Weighted clusters for the SU(4) Heisenberg model on a bond-depleted body-centred cubic lattice, J = (1, 0.6, 0.2)

SU(4) spins, each with four colours, sit on an infinite body-centred cubic lattice with 1/3 of its bonds removed. Its 3D cell has three sites (A1, A2, B), and A1(1,0,0) is A1 shifted by (1,0,0) cells. Each cell's eight bonds form three symmetry classes:
class 1, J₁ = 1: A1–A1(1,0,0), A2–A2(0,1,0) (making chains)
class 2, J₂ = 0.6: A1–A2, A1–A2(−1,1,0) (making chains)
class 3, J₃ = 0.2: A1–B, A1–B(−1,1,0), A2–B(0,0,−1), A2–B(−1,1,−1) (making one-dimensional strands)
H = Σ J Pᵢⱼ counts each bond once. Pᵢⱼ swaps two sites' colours. Bound the ground-state energy per site, e.

Bounds are rounded outwards (lower ones down, upper ones up), and a tiny safety margin can shift even round values. Unless stated otherwise, gaps and percentages come from the printed numbers.

Let p₁, p₂, p₃ be the means of ⟨P⟩ over each class. Then e = (2/3)p₁ + 0.4 p₂ + (4/15)p₃. The contents of Young diagrams with at most four rows show p₁ ≥ −1 on a bond, 2p₁ + 2p₂ ≥ −3 on a four-arm star (A1, A2, A1(1,0,0), A1(−1,0,0), A2(−1,1,0)) and 2p₁ + 2p₂ + 2p₃ ≥ −3 on a six-arm star (A1, A2, B, A1(1,0,0), A1(−1,0,0), A2(−1,1,0), B(−1,1,0)). Multiplying by 4/15, 1/15 and 2/15 and summing gives e ≥ −0.8667.

Any state bounds e from above. These repeat a unit along the given cell vectors, perhaps with commuting or disjoint gates on top, so that interval arithmetic can evaluate them on the infinite lattice.
optimized unit | repeated by | e ≤
six unentangled spins | (1,1,0) (1,−1,0) (0,1,−1) | 10⁻⁶
three 8-site clusters | (2,1,0) (2,−3,0) (1,0,1) | −0.3595
three 8-site clusters joined by seven 2-site gates | (2,1,0) (2,−3,0) (1,0,1) | −0.3974

For Anderson's cluster bound, spread one cell's total couplings, 2 for p₁, 1.2 for p₂ and 0.8 for p₃, over the matching terms in a cluster, to make an operator W. Averaged over its symmetry copies, ⟨W⟩ = 3e in the ground state, so e ≥ λ/3 for its lowest eigenvalue λ. The weights can be tuned, and other terms added with weights that cancel over equivalent places, since neither changes that average. These are four of 28 clusters tried with tuned weights, each the best trade-off of bound and simplicity in its size range, except III, picked as a weaker contrast:
I, A1 with four of its six neighbours and one further site: A1, A2, A2(−1,1,0), B(−1,1,−1), A1(1,0,0), A1(−1,0,0)
II, A1 with its six neighbours and one further site: A1, A2, A2(−1,1,0), B(−1,1,−1), A1(1,0,0), A1(−1,0,0), B, B(−1,1,0)
III, a square with four of its 16 neighbours: A1, A2, A2(0,1,0), A1(1,0,0), B, B(0,1,0), B(0,1,−1), B(−1,1,−1)
IV, A1 with its six neighbours and three further sites: A1, A2, A2(−1,1,0), B(−1,1,−1), A1(1,0,0), A1(−1,0,0), B, B(−1,1,0), A2(−1,0,0), A2(0,1,0)

The table has certified lower bounds on e, with the number of free weights in brackets. The gap is from a row's best bound to the best trial state's energy, relative to 0.7307, that state's depth below the infinite-temperature energy 1/3.
cluster | sites | bonds by class | equal weights | tuned weights | added pair terms | added three-site terms | gap | seconds
I | 6 | 2+2+2 | −1.0001 | none free | none free | none free | 82% | <0.1
II | 8 | 2+2+4 | −0.9112 | −0.8466 (1) | −0.8366 (2) | −0.8361 (4) | 60% | 0.4
III | 8 | 2+2+4 | −1.0437 | none free | none free | none free | 88% | 0.1
IV | 10 | 4+4+4 | −0.9032 | −0.7777 (3) | −0.7675 (7) | not run | 51% | 4
On IV, tuned weights close 25% of the gap from −0.9032 and added pair terms 2.0%. The 6 sites of I beat the 8 of III by 0.0436.

Number the sites of IV from 1 to 10. Each row's terms share its weight evenly.
for | terms | equal weight | mean in a ground state of that W | tuned weight
p₁ | 1–5, 1–6 | 1 | −0.723 | 1.7
p₁ | 2–10, 3–9 | 1 | −0.996 | 0.3
p₂ | 1–2, 1–3 | 0.6 | −0.283 | 0.9
p₂ | 5–10, 6–9 | 0.6 | −0.865 | 0.3
p₃ | 1–7, 1–8 | 0.4 | −0.126 | 0.8
p₃ | 2–4, 3–4 | 0.4 | −0.627 | 0
Equal weights let p₂ be −0.865 on 5–10 but −0.283 on the equivalent 1–2. Tuning gives these two terms the weights 0.15 and 0.45, and both means become −0.206 in a mixture of the tuned W's lowest states. For the Young diagrams [4,2,2,2], [4,3,2,1], [5,2,2,1], [4,4,1,1], [5,3,1,1], W's lowest levels are −2.3329, −2.3329, −2.3329, −2.3108, −2.3108, and no other sector goes below the least of them. With these rounded weights, interval Cholesky factorization proves W ≥ −2.3330, so e ≥ −0.7777.

That optimum still tells apart operators that the lattice makes equivalent. Added terms equalize the sets (a), (b) and (c) in turn, each the best of up to four tried, using three of the four further free weights.
set | added terms | mean just before its turn | weight
(a) | P on 1–9, 1–10 | 0.232 | 0.062
(a) | P on 2–5, 3–6 | −0.287 | −0.062
(b) | P on 4–5, 4–6 | 0.248 | −0.041
(b) | P on 7–10, 8–9 | 0.384 | 0.041
(c) | P on 1–4 | 0.353 | −0.035
(c) | P on 2–7, 3–8 | 0.601 | 0.035
The six earlier weights are now 1.719, 0.281, 0.893, 0.307, 0.798, 0.002. With this rounding, W ≥ −2.3030, so e ≥ −0.7677, a gain of 0.01. With unrounded weights, the three steps bring 69%, 16% and 15% of the gain. The table's −0.7675 comes from a separate certificate, with all seven free weights tuned to seven decimals.

The best lower bound is the table's entry for IV with added pair terms, whose certificate isn't printed. So −0.7675 ≤ e ≤ −0.3974, which is 0.3974 to 0.7675 below the unentangled state's 0.
uncertified mean | optimum of cluster IV | best trial state | difference × coefficient in e
p₁ | −0.9241 | −0.7243 | 0.1332
p₂ | −0.1059 | 0.1743 | 0.1121
p₃ | −0.4090 | 0.0588 | 0.1247
The last column adds up to 0.3700, which differs from cluster IV's gap of 0.3701 owing to rounding.

Retuning cluster II, without added terms, at other values of J₂ gives these bounds, beside its uncertified means:
J₂ | e ≥ | p₁ | p₂ | p₃
0 | −0.8001 | −1.00 | 0.28 | −0.50
0.2 | −0.7844 | −1.00 | 0.01 | −0.45
0.4 | −0.8001 | −1.00 | −0.25 | −0.25
0.8 | −0.9064 | −0.99 | −0.47 | 0.01
1 | −0.9699 | −0.86 | −0.60 | 0.03
1.4 | −1.2291 | −0.48 | −1.00 | 0.08